⁵⁵Ca in the f7/2–p3/2–p1/2–f5/2 shell model with a contact force, spin 3/2

⁵⁵Ca is modelled as 15 neutrons outside an inert ⁴⁰Ca core, in the finite basis of the orbits 0f7/2, 1p3/2, 1p1/2 and 0f5/2 at ε = 0, 2.1, 4 and 6.5 MeV. They interact only through the contact force −C b³ δ(r₁ − r₂), for oscillator orbitals of length b, with C = 60 MeV. Bound E, the lowest of the 198 levels with spin I = 3/2.

Bounds are rounded outwards (lower ones down, upper ones up). Gaps come from the printed numbers, and each set of other percentages is rounded to sum to 100%, counting any unlisted rest.

Some diagonal elements of the interaction V, in MeV:
p3/2–p3/2, J = 0, 2: −2.16, −0.43
p3/2–p1/2, J = 1, 2: 0, −0.86
p3/2–f5/2, J = 1…4: 0, −0.14, 0, −0.47
p1/2–p1/2, J = 0: −1.08
p1/2–f5/2, J = 2, 3: −0.49, 0
f5/2–f5/2, J = 0, 2, 4: −2.19, −0.50, −0.21
Between J = 0 pairs in f7/2, p3/2, p1/2, f5/2, V ≈ [−2.92, −1.16, −0.82, −2.53; −1.16, −2.16, −1.53, −1.01; −0.82, −1.53, −1.08, −0.71; −2.53, −1.01, −0.71, −2.19].

Average over all determinants of (f7/2)⁸ (p3/2)⁴ (p1/2)² (f5/2)¹. Pair counts times means of the unrounded V are 28·(−0.4169) for f7/2–f7/2, 32·(−0.2054) for f7/2–p3/2, 16·(−0.2054) for f7/2–p1/2, 8·(−0.3648) for f7/2–f5/2, 6·(−0.7203) for p3/2–p3/2, 8·(−0.5402) for p3/2–p1/2, 4·(−0.2054) for p3/2–f5/2, 1·(−1.0804) for p1/2–p1/2 and 2·(−0.2054) for p1/2–f5/2. With Σε = 22.9, this centroid, taken without regard to spin, is −12.51.

H is the sum over 105 pairs of V + (ε₁ + ε₂)/14, whose lowest eigenvalues are at least −5.904 (J = 0), −2.127 (J = 2), −1.713 (J = 0) and −1.248 (J = 4). So E ≥ 105·(−5.904) ≥ −619.92. By Sasaki's bound one pair state holds at most (15 − 1)/2 = 7 pairs, so filling the multiplets gives E ≥ 7·(−5.904) + 35·(−2.127) + 7·(−1.713) + 56·(−1.248) ≥ −197.66.

Minimizing ⟨H⟩ over two-body density matrices that obey necessary conditions gives a lower bound. Coupled to good angular momentum, the matrix has 94 entries, with ⟨I²⟩ = 15/4 (which fixes the spin only on average). D, Q and G require ⟨O†O⟩ ≥ 0 for O = aa, a†a† and a†a, and T1 and T2 require ⟨O†O + OO†⟩ ≥ 0 for a†a†a† and a†a†a, in blocks labelled by the rank of O. Where a row's optimum clearly violates a block not yet imposed, one is named.
conditions | blocks, largest size | E ≥ | gap | violated eigenvalue | time
D | 7, 8 | −374.72 | 5808% | G(1): −14 | 40 ms
DQ | 14, 8 | −37.33 | 427% | G(1): −1.1 | 90 ms
DG | 15, 13 | −16.41 | 93% | Q(0): −0.31 | 0.1 s
DQG | 22, 13 | −15.01 | 71% | T2(1/2): −0.027 | 0.2 s
+T1 | 31, 28 | −14.98 | 70% | T2(1/2): −0.017 | 0.4 s
+T2 | 41, 89 | −14.74 | 67% | – | 4 s
From above, diagonalization (1,544 states, 1 s) gives −10.56. So −14.74 ≤ E ≤ −10.56 MeV, with the lower bound from the +T2 row, whose own certificate isn't printed. Gaps to that upper bound are shares of 6.27 MeV, the depth of V's lowest eigenvalue.

In the trial state, the DQG certificate's squares make up its gap of 4.45 MeV (G 89%, Q 11%). Of its 8 G blocks, these matter most. Listed, from unrounded values, are the lowest eigenvalue at the DQ optimum, the MeV lost if the block is dropped, its squares' value in the trial state, and the main transitions in its leading square.
block | eigenvalue | loss | value | transitions
(1) | −1.12 | 1.9 | 1.26 | 56% f5/2→f7/2, 21% f7/2→f7/2, 7% p3/2→p3/2
(3) | −0.82 | 0.56 | 1.27 | 62% f7/2→f7/2, 12% p3/2→f7/2, 9% f7/2→p3/2
(2) | −0.82 | 0.16 | 1.36 | 30% p3/2→f7/2, 26% f5/2→f7/2, 23% f7/2→p3/2
(4) | −0.58 | 0.051 | 0.04 | 87% f5/2→f7/2, 4% f5/2→p3/2

The orbits' occupations (uncertified), and the number of pairs in the fullest J = 0 state:
optimum | f7/2 | p3/2 | p1/2 | f5/2 | pairs
DQ | 6.72 | 3.21 | 1.25 | 3.82 | 7.26
DQG | 7.79 | 3.87 | 1.85 | 1.50 | 1.47
+T1 | 7.76 | 3.85 | 1.81 | 1.57 | 1.52
+T2 | 7.75 | 3.85 | 1.83 | 1.56 | 1.48
diagonalization | 7.87 | 3.24 | 1.65 | 2.24 | 1.19

The lowest level of each of these spins, with the same H, has these two lower bounds and upper bound:
I | DQG | +T2 | E ≤
1/2 | −15.22 | −15.08 | −12.23
3/2 | −15.01 | −14.74 | −10.56
5/2 | −14.62 | −14.13 | −13.50
7/2 | −14.02 | −13.26 | −10.08
9/2 | −13.19 | −12.12 | −9.28
11/2 | −12.10 | −10.73 | −7.99
13/2 | −10.72 | −9.08 | −6.31
These figures can't order I = 1/2 or 3/2 against I = 5/2. Above the I = 5/2 level, I = 7/2 lies at 0.24 to 4.05, I = 9/2 lies at 1.38 to 4.85 and I = 11/2 lies at 2.77 to 6.14 MeV, and I = 13/2 lies above it too. A mixture of the I = 1/2 and 5/2 trial states has the same ⟨I²⟩ as I = 3/2 and an energy of at most −12.70, so no further positivity condition could lift that spin's bound above that energy.